O(2) quantum rotors on the simple cubic lattice

Each site of the infinite simple cubic lattice has a unit vector n with 2 components, whose squared angular momentum L² has levels l². A site has 6 neighbours.
H = ½ Σ L_i² − 0.1 Σ_⟨ij⟩ n_i·n_j.
Bound the ground-state energy per site, e.

Bounds are rounded outwards (lower ones down, upper ones up). Gaps come from the printed bounds.

Write the coupling as −0.3n·γn, where the matrix γ has 1/6 on bonds. Then −1 ≤ γ ≤ 1, and dropping L² gives e ≥ −0.3. Next give each bond the share |γ_ij| of its ends' kinetic energy. Its ground state is rotation invariant, and there it is |γ_ij| times the pendulum L² − 0.6 cos θ, with cos θ = n_i·n_j, which is tridiagonal on the zonal harmonics C_l, since cos θ C_l = ½(C_(l+1) + C_|l−1|). Its off-diagonal entries are negative, so putting any positive numbers in place of the C_l bounds it by the least ratio of a row's value to its C_l. Successive ratios C_l/C_(l−1) = 0.264, 0.0724, 0.0339, 1, 1, … give at least −0.1585. The shares add up to ½ per site, so e ≥ −0.080.

Completing a square gives L_i² ≥ div F_i − F_i² for any tangent field F_i. For a matrix B = b(γ), let F_i be the part of (Bn)_i tangent to the sphere, and s = n_i·(Bn)_i. Then L_i² ≥ B_ii − s + s² − (Bn)_i², and s² − s ≥ −1/4. What is left of H is a quadratic form in unit vectors, which its extreme eigenvalue bounds, so
e ≥ ½ tr b − 1/8 − ½ max(b² + 0.6γ),
with the trace taken per site and the maximum over −1 ≤ γ ≤ 1. Closed walks give tr γ² = 6/6² = 1/6, tr γ⁴ = 90/6⁴ and tr γ⁶ = 1860/6⁶, while tr γ = tr γ³ = tr γ⁵ = 0.
b = 0.73 − 0.411γ has tr b = 0.73 and b² + 0.6γ = 0.5329 − 0.00006γ + 0.168921γ² ≤ 0.7019, so e ≥ −0.111.
b = 0.784 − 0.425γ − 0.216γ² has tr b = 0.748 and b² + 0.6γ = 0.614656 − 0.0664γ − 0.158063γ² + 0.1836γ³ + 0.046656γ⁴ ≤ 0.6206, so e ≥ −0.062.
b = 0.781 − 0.384γ − 0.181γ² − 0.116γ³ has tr b ≈ 0.75083 and b² + 0.6γ = 0.609961 + 0.000192γ − 0.135266γ² − 0.042184γ³ + 0.121849γ⁴ + 0.041992γ⁵ + 0.013456γ⁶ ≤ 0.61, so e ≥ −0.055.
The spherical model's b = √(0.6 − 0.6γ) has tr b ≥ 0.7550 by Gauss quadrature, so e ≥ −0.048, which is the spin-wave energy less 1/8.

From above, independent rotors with |ψ|² = exp(κ cos θ) have ⟨cos θ⟩ = m(κ) = I₁(κ)/I₀(κ) and energy (1/8)κm − 0.3m². At κ = 0.86, m = 0.3946 and e ≤ −0.004. Let h = 0.6γn. The Jastrow state |ψ|² = exp(½β Σ n·h) has, by parts, the energy ((1/8)β − ½)⟨n·h⟩. Take β = 1.7. Given the neighbours, n·h has the mean |h|m(β|h|). As m(x)/x falls, |h| ≤ 0.6, and ⟨h²⟩ ≥ 0.06 by Griffiths' inequality, ⟨n·h⟩ ≥ 0.1m(1.02) ≥ 0.04534, and e ≤ −0.013.

The table collects the lower bounds, by the degree of b. Gaps to −0.013 are relative to the best trial state's |e|, 0.013.
method | e ≥ | gap | seconds
single bonds | −0.080 | 515% | –
degree 1 | −0.111 | 754% | 0.01
degree 2 | −0.062 | 377% | 0.007
degree 3 | −0.055 | 323% | 0.01
degree 5 | −0.050 | 285% | 0.01
degree 8 | −0.048 | 269% | 0.05
square root | −0.048 | 269% | 0.09
So −0.048 ≤ e ≤ −0.013. Second-order perturbation theory gives −(3 × 0.01)/2 ≈ −0.015, which isn't excluded. Spin waves give −0.3 + 1/2 × 0.755 ≈ 0.08, above a trial state.
The structure factor S(k) averages to n² = 1 over the zone. For k ≠ 0, reflection positivity caps each component's susceptibility at 1/ε, with ε = 0.6(1 − γ(k)), and its double commutator with H is 1/2. So S(k) ≤ ½√(2/ε), whose average is at most ½√2 × 1.44. That is 1.02, which doesn't prove long-range order.

With the coupling scaled, and the better lower bound's gap relative to the size of the upper bound:
factor | e ≥ (bonds) | e ≥ (square root) | e ≤ | state | gap
1/8 | −0.001407 | −0.000471 | −0.000233 | Jastrow | 102%
1/4 | −0.00558 | −0.00191 | −0.00092 | Jastrow | 108%
1/2 | −0.0218 | −0.0081 | −0.0035 | Jastrow | 131%
2 | −0.254 | −0.192 | −0.118 | product | 63%
4 | −0.687 | −0.570 | −0.484 | product | 18%
16 | −3.741 | −3.415 | −3.312 | product | 3.1%